The order of the low levels of LiHeH⁴⁺ (triangle with sides R and 3R/2 at 60°, R = 1.25 bohr)

Two electrons move in the continuum around fixed nuclei: H is a distance R from He and Li is 3R/2 from it, at an angle of 60°, where R = 1.25. In atomic units Ĥ = h₁ + h₂ + 1/r₁₂, with h = −∇²/2 − 1/r_H − 2/r_He − 3/r_Li. Energies omit the nuclear repulsion, 2/1.25 + 3/1.654 + 6/1.875 ≈ 6.614. The point group is Cs, with H at (0.99, 0, 0), He at (0.27, −1.02, 0) and Li at (−0.51, 0.68, 0). Levels are numbered 1¹A′, 2¹A′, … in each sector. How much of their order can be proved?

Bounds are rounded outwards (lower ones down, upper ones up). Gaps come from the printed numbers.

The states of h below −1.61 are counted by the eigenvalues above 1 of its Birman–Schwinger kernel. Expanding that in 1518 Sturmians, with a bound on the rest, shows that eigenvalue number 12 is at most 0.965, so there are only 11: 8×a′ + 3×a″. Gaussian orbitals |i⟩ approximate those, and 4×a′ + 2×a″ more allow for correlation. Bounds on their residuals prove h ≥ Σ eᵢ|i⟩⟨i| − 1.61(1 − P), where P projects on all 17. These are the main ones used below, with their radius about the centre of charge, their mean inverse distance from each kind of centre (which shows where they sit) and their e:

orbital | √⟨r²⟩ | ⟨1/r_H⟩ | ⟨1/r_He⟩ | ⟨1/r_Li⟩ | e
1a′ | 0.988 | 0.63 | 0.56 | 2.95 | −6.205
2a′ | 1.18 | 0.96 | 1.90 | 0.69 | −4.479
3a′ | 1.40 | 1.22 | 0.88 | 0.72 | −3.086
1a″ | 1.54 | 0.63 | 0.62 | 0.78 | −2.714
4a′ | 1.5 | 0.60 | 0.88 | 0.88 | −2.495

Without repulsion a configuration has its bare energy, the sum of its e. A state with an electron outside P is only known to lie above −6.205 − 1.61 = −7.815, a ceiling on every bound from these orbitals. Bazley's projection restores part of the repulsion: by Cauchy–Schwarz, 1/r₁₂ is at least the operator that is (Q r₁₂ Q)⁻¹ on a set Q of configurations and 0 elsewhere, so that replacement lowers every level. Here Q holds all 289 products, and the true Ĥ in the same space gives upper bounds (13 s). Each gap is relative to the level's distance below the one-electron ion at −6.202.

level | leading configuration (uncertified) | its bare energy | lower | upper | gap
1¹A′ | (1a′)² 89% | −6.205 − 6.205 = −12.410 | −10.918 | −10.766 | 3.3%
1³A′ | 1a′ 2a′ over 99% | −6.205 − 4.479 = −10.684 | −10.109 | −10.094 | 0.39%
2¹A′ | 1a′ 2a′ 88% | −6.205 − 4.479 = −10.684 | −10.005 | −9.941 | 1.7%
2³A′ | 1a′ 3a′ 98% | −6.205 − 3.086 = −9.291 | −8.680 | −8.654 | 1.1%
3¹A′ | 1a′ 3a′ 95% | −6.205 − 3.086 = −9.291 | −8.637 | −8.594 | 1.8%
1³A″ | 1a′ 1a″ 96% | −6.205 − 2.714 = −8.919 | −8.276 | −8.250 | 1.3%
1¹A″ | 1a′ 1a″ 91% | −6.205 − 2.714 = −8.919 | −8.233 | −8.193 | 2.0%
3³A′ | 1a′ 4a′ 93% | −6.205 − 2.495 = −8.700 | −8.057 | −8.006 | 2.8%

The same calculation puts every other level at −7.993 or above, so exactly 4·1 + 4·3 = 16 states lie lower, counting each level's spin and spatial degeneracy. The proved order is 1¹A′ < 1³A′ < 2¹A′ < 2³A′ < 3¹A′ < 1³A″ < 1¹A″ < 3³A′.

Separate Temple–Lehmann bounds with correlated Gaussians narrow 1¹A′ to [−10.779492, −10.779375], 1³A′ to [−10.0957517, −10.0956772] and 1³A″ to [−8.26081, −8.25894].

Where one configuration makes up at least half of both a triplet and a singlet of the same symmetry, the best of these enclosures test Hund's rule. The means are those of the pure configuration in each spin:

configuration | levels | ⟨r₁₂⟩ | ⟨1/r₁₂⟩ | singlet − triplet | lower level
1a′ 2a′ | 1³A′, 2¹A′ | 1.84, 1.76 | 0.598, 0.713 | [0.0906772, 0.1547517] | triplet
1a′ 3a′ | 2³A′, 3¹A′ | 1.75, 1.68 | 0.657, 0.747 | [0.017, 0.086] | triplet
1a′ 1a″ | 1³A″, 1¹A″ | 1.67, 1.57 | 0.709, 0.819 | [0.02594, 0.06781] | triplet